Choosing moments to bound the energy of 1,2-dihydro-1,2-azaborine in the extended Hubbard model

The molecule is C₄H₆BN, with the SMILES B1C=CC=CN1. Its six heavy atoms, numbered in that order, have one π orbital each, and the six bonds are 1–2–3–4–5–6 and 1–6. The Hamiltonian is H = −t Σ hᵢⱼ + Σ εᵢnᵢ + U Σ nᵢ↑nᵢ↓ + V Σ (nᵢ − zᵢ)(nⱼ − zⱼ), where hᵢⱼ = Σσ (c†ᵢσ cⱼσ + h.c.) hops along a bond. Here t = 1, U = 4 and V = 1 on the bonds, so energies are in units of t. The site energy εᵢ is 3 on boron 1, −3.5 on nitrogen 6, and 0 elsewhere. The core charge zᵢ is 0 on atom 1, 2 on atom 6, and 1 elsewhere.

E₀ is the lowest energy of this finite lattice model with six π electrons. Which of 11 families of constraints raise a lower bound on it most?

Bounds are rounded outwards (lower ones down, upper ones up), and in the table of candidates, shares between 1.5% and 2% are rounded down. Unless stated otherwise, gaps and percentages come from the printed numbers.

The Hückel levels are −3.926, −1.579, −0.671, 0.644, 1.562 and 3.470, so six free electrons close a shell below a gap of 1.315, at a total of −12.35. With the interaction, the best determinant found, which breaks spin symmetry with |n↑ − n↓| up to 0.64, gives E₀ ≤ −6.3960, and a Lanczos vector of spin 0 over 400 determinants gives E₀ ≤ −7.0367. Their difference, 0.6407, serves as the correlation energy.

A ground state makes the matrix ⟨A†B⟩ positive semidefinite for A, B in any list of operators, and has ⟨A†(Σnᵢ − 6)⟩ = 0, so the least ⟨H⟩ under these conditions is a lower bound. The first list has 1, cᵢσ, nᵢ, nᵢ↑nᵢ↓, cᵢ↑cᵢ↓, the spins Sᵢ and their adjoints. Averaging over spin rotations leaves 117 unknown moments, and the bound is −9.8572. No state has the optimal moments found. They make atom 4 empty, single and double with probabilities p₀ = 0.002, p₁ = 0.998 and p₂ = 0.000, for which Cauchy–Schwarz limits √(⟨h₃₄⟩² + ⟨h₄₅⟩²) to √(8p₁)(√p₀ + √p₂) = 0.13, yet they have √(1.252² + 1.421²) = 1.89.

At atom 1 the equations of motion are
  [c₁↑, H] = 3c₁↑ − c₂↑ − c₆↑ + 4n₁↓c₁↑ + φc₁↑,
  [n₁↓c₁↑, H] = 7n₁↓c₁↑ + φn₁↓c₁↑ − (n₁↓c₂↑ − S⁻₁c₂↓ + c†₂↓c₁↑c₁↓) − (n₁↓c₆↑ − S⁻₁c₆↓ + c†₆↓c₁↑c₁↓),
where φ = (n₂ − 1) + (n₆ − 2) is the potential of the other atoms.
They suggest some of these 11 candidates, each taken together with adjoints, spin-rotated images and i ↔ j:
- Hubbard operators: nᵢ↓cᵢ↑ on the 6 atoms
- bond hops: c†ᵢσ cⱼσ′ on the 6 bonds
- bond pairs: cᵢσ cⱼσ′ on the 6 bonds
- spin-dressed electrons: Sᶻᵢcⱼ↑ + S⁻ᵢcⱼ↓ on the 6 bonds
- charge-dressed electrons: nᵢcⱼ↑ on the 6 bonds
- pair-dressed holes: c†ⱼ↓cᵢ↑cᵢ↓ on the 6 bonds
- electron triples: cᵢ↑cᵢ↓cⱼ↑ on the 6 bonds
- spin twists: Sᵢ×Sⱼ on the 6 bonds
- distant spin dressings: Sᶻᵢcₖ↑ + S⁻ᵢcₖ↓ on the 6 pairs i, k two bonds apart
- distant pairs: cᵢσ cₖσ′ on the 6 pairs i, k two bonds apart
- three-site operators: the spin-½ parts of c†cc, one factor per atom, on the 6 connected triples

Each round tries every candidate left. The table gives the share of the remaining gap that it closes, and the best is kept. A row ends when its family is kept. We stop after six rounds. Figures for sets whose bounds aren't printed use unrounded values.

candidate | round 1 | round 2 | round 3 | round 4 | round 5 | round 6
Hubbard operators | 57% | 5% | 19% | 19% | 42% | 74%
bond hops | 86%
bond pairs | 37% | 3% | 22% | 9% | 9% | 6%
spin-dressed electrons | 0% | 10%
charge-dressed electrons | 44% | 2% | 10% | 22% | 52%
pair-dressed holes | 31% | 5% | 25%
electron triples | 3% | 0% | 0.1% | 9% | 2% | 5%
spin twists | 0% | 1% | 3% | 7% | 0.3% | <0.1%
distant spin dressings | 0% | 1% | 1% | 10% | 7% | 25%
distant pairs | 0.1% | 1.7% | 4% | 4% | 0.1% | 0.4%
three-site operators | 0% | 5% | 24% | 41%

round | added | moments | largest block | seconds for the kept set | E₀ ≥ | gap/correlation energy
1 | bond hops | 255 | 24 | 0.2 | −7.4349 | 62%
2 | spin-dressed electrons | 345 | 24 | 0.4 | −7.3934 | 56%
3 | pair-dressed holes | 507 | 30 | 0.4 | −7.3028 | 42%
4 | three-site operators | 1355 | 66 | 5.7 | −7.1950 | 25%
5 | charge-dressed electrons | 1697 | 78 | 8.4 | −7.1122 | 12%
6 | Hubbard operators | 1928 | 84 | 11 | −7.0566 | 3.1%

The pair-dressed holes work together with the spin-dressed electrons: they raise the bound by 0.019 in round 2, but by 0.0906 in round 3. Once the bond hops are in, the gain from Hubbard operators falls from 1.604 to 0.022. Leaving one family out of the final set multiplies its gap by 1.02 (bond hops), 3.2 (spin-dressed electrons), 2.1 (pair-dressed holes), 4.2 (three-site operators), 4.6 (charge-dressed electrons) and 3.8 (Hubbard operators).

Here are some uncertified moments of the optima found, beside the trial state's. Some spin correlations are left out.

moment | round 1 | round 2 | round 6 | trial state
⟨n₁⟩ | 0.498 | 0.495 | 0.445 | 0.438
⟨n₂⟩ | 0.931 | 0.934 | 0.939 | 0.939
⟨n₃⟩ | 0.989 | 1.001 | 0.998 | 0.998
⟨n₄⟩ | 0.996 | 0.985 | 0.991 | 0.992
⟨n₅⟩ | 1.041 | 1.040 | 1.041 | 1.041
⟨n₆⟩ | 1.544 | 1.545 | 1.585 | 1.592
⟨n₁↑n₁↓⟩ | 0.018 | 0.019 | 0.022 | 0.022
⟨n₂↑n₂↓⟩ | 0.091 | 0.098 | 0.111 | 0.112
⟨n₃↑n₃↓⟩ | 0.116 | 0.125 | 0.142 | 0.144
⟨n₄↑n₄↓⟩ | 0.119 | 0.118 | 0.139 | 0.141
⟨n₅↑n₅↓⟩ | 0.142 | 0.146 | 0.158 | 0.160
⟨n₆↑n₆↓⟩ | 0.558 | 0.560 | 0.603 | 0.611
⟨h₁₂⟩ | 0.954 | 0.948 | 0.821 | 0.813
⟨h₁₆⟩ | 1.181 | 1.166 | 1.211 | 1.217
⟨h₂₃⟩ | 1.265 | 1.269 | 1.363 | 1.377
⟨h₃₄⟩ | 1.057 | 1.050 | 0.951 | 0.943
⟨h₄₅⟩ | 1.270 | 1.275 | 1.370 | 1.384
⟨h₅₆⟩ | 0.925 | 0.916 | 0.785 | 0.775
⟨S₁·S₂⟩ | – | −0.136 | −0.100 | −0.094
⟨S₁·S₆⟩ | – | −0.178 | −0.183 | −0.181
⟨S₂·S₃⟩ | – | −0.356 | −0.389 | −0.392
⟨S₃·S₄⟩ | – | −0.244 | −0.199 | −0.189
⟨S₄·S₅⟩ | – | −0.361 | −0.395 | −0.398
⟨S₅·S₆⟩ | – | −0.128 | −0.094 | −0.087

With the multipliers checked in interval arithmetic, the families kept give −7.0566 ≤ E₀ ≤ −7.0367. For other values of V, here is the bracket with the first list and Hubbard operators, and the share of it that one more family closes.

V | 0 | 0.5 | 2 | 4
E₀ ≤ | −6.249 | −6.593 | −8.969 | −27.091
E₀ ≥ | −6.624 | −7.332 | −11.356 | −27.731
bond hops | 13% | 53% | 84% | 98%
bond pairs | 0% | 2% | 1% | 6%
spin-dressed electrons | 68% | 26% | <0.1% | 2%
charge-dressed electrons | 29% | 64% | 83% | 98%
pair-dressed holes | 9% | 4% | <0.1% | 1%
electron triples | 0% | 17% | 7% | 8%
spin twists | 0% | 0% | 0% | 0%
distant spin dressings | 23% | 9% | 0% | 0.1%
distant pairs | 0% | 0% | 0% | 0%
three-site operators | 25% | 13% | <0.1% | 3%